Local energies of the spin-1 Ising bond-alternating chain with a field along x

Each cell n ∈ ℤ has spins aₙ and bₙ of length 1 (ħ = 1), and

H = Σₙ [−aᶻₙbᶻₙ − 1.5 (bᶻₙaᶻₙ₊₁ + aˣₙ + bˣₙ)].

Bound the ground-state energy per cell, e, by Barta's inequality with Jastrow functions.

Bounds are rounded outwards (lower ones down, upper ones and ⟨H⟩ up). Gaps come from the printed bounds.

No off-diagonal element in the z basis is positive. The ground state is then nonnegative, so for any ψ > 0, e is an average of the local energy Hψ/ψ per cell over configurations, and at least its minimum. For spins of length s and z component m, put ψ = φ Π √binomial(2s, s + m). A step from m to m ± 1 then contributes s ∓ m in place of a square root. A pattern lists the sites in the order a₁, b₁, a₂, … and repeats. In patterns, +, 0 and − are m = 1, 0 and −1.

For φ = 1 the local energy is −5.5 on ++, −3 on +0, −0.5 on +−, −4.25 on +++0 and −3.75 on +00+, and a search of all patterns finds nothing lower than −5.5.

For φ = Πₙ u^((aᶻₙ)² + (bᶻₙ)²), lowering aᶻₙ multiplies φ by u^(−2aᶻₙ + 1); lowering bᶻₙ, by u^(−2bᶻₙ + 1) (with the values before the move).

pattern | local energy | at u = 3/2
++ | −2.5 − 3u⁻¹ | −4.5000
+0 | −1.5(u⁻¹ + u) | −3.2500
+− | 2.5 − 3u⁻¹ | 0.5000
00 | −3u | −4.5000
+00+ | −0.75 − 1.5(u⁻¹ + u) | −4.0000

Each piece of the local energy depends on at most two consecutive spins, so a configuration is a path through overlapping words, and the lowest is a cycle. The table shows a few, including the lowest from a search of them all, the pattern ++, so e ≥ −4.5.

For φ = Πₙ u^((aᶻₙ)² + (bᶻₙ)²) v^(aᶻₙbᶻₙ + bᶻₙaᶻₙ₊₁), lowering aᶻₙ multiplies φ by u^(−2aᶻₙ + 1) v^(−bᶻₙ₋₁ − bᶻₙ); lowering bᶻₙ, by u^(−2bᶻₙ + 1) v^(−aᶻₙ − aᶻₙ₊₁).

pattern | local energy | at u = 6/5, v = 3/2
++ | −2.5 − 3u⁻¹v⁻² | −3.6111
+0 | −1.5u⁻¹ − 0.75(uv⁻² + uv²) | −3.6750
+− | 2.5 − 3u⁻¹v² | −3.1250
00 | −3u | −3.6000

With words of three spins, the search finds no cycle below the pattern +0, so e ≥ −3.675.

A matrix-product state of bond dimension 32 gives e ≤ −3.435. Each row below optimizes one factor for every product of z components of its type and of even degree. Distances count places in the order above. The factors printed above were simplified, so a row of the same type can do better. A gap is the distance to −3.435 as a fraction of |e| ≈ 3.435.

products | factors | e ≥ | gap | some lowest patterns | ⟨H⟩ in ψ | time
one site | 2 | −4.5 | 31% | ++, 00 | −2.769 | 0.01 s
pairs, distance ≤ 1 | 4 | −3.636 | 5.9% | ++, +0, 0+ | −3.334 | 0.02 s
pairs, distance ≤ 2 | 6 | −3.579 | 4.2% | ++, 00, 0−−0 | −3.354 | 0.03 s
pairs, distance ≤ 3 | 8 | −3.563 | 3.7% | ++, ++0+, ++00 | −3.371 | 0.1 s
pairs, distance ≤ 4 | 10 | −3.555 | 3.5% | 0−−−−0, ++++0++++0, +++00+++00 | not computed | 0.5 s
degree ≤ 4, distance ≤ 1 | 6 | −3.620 | 5.4% | ++, 00, 0− | −3.347 | 0.01 s
degree ≤ 4, distance ≤ 2 | 16 | −3.510 | 2.2% | ++, 00, −− | −3.389 | 0.06 s

So local energies and that state give −3.510 ≤ e ≤ −3.435. The lower bound comes from the optimized factors of the row “degree ≤ 4, distance ≤ 2”, by a separate certificate that is not printed. For comparison, locally translation-invariant density matrices on four spins give e ≥ −3.473 (0.06 s), a gap of 0.038, which is 2.0 times narrower than the 0.075 of local energies. Altogether, with those density matrices, −3.473 ≤ e ≤ −3.435.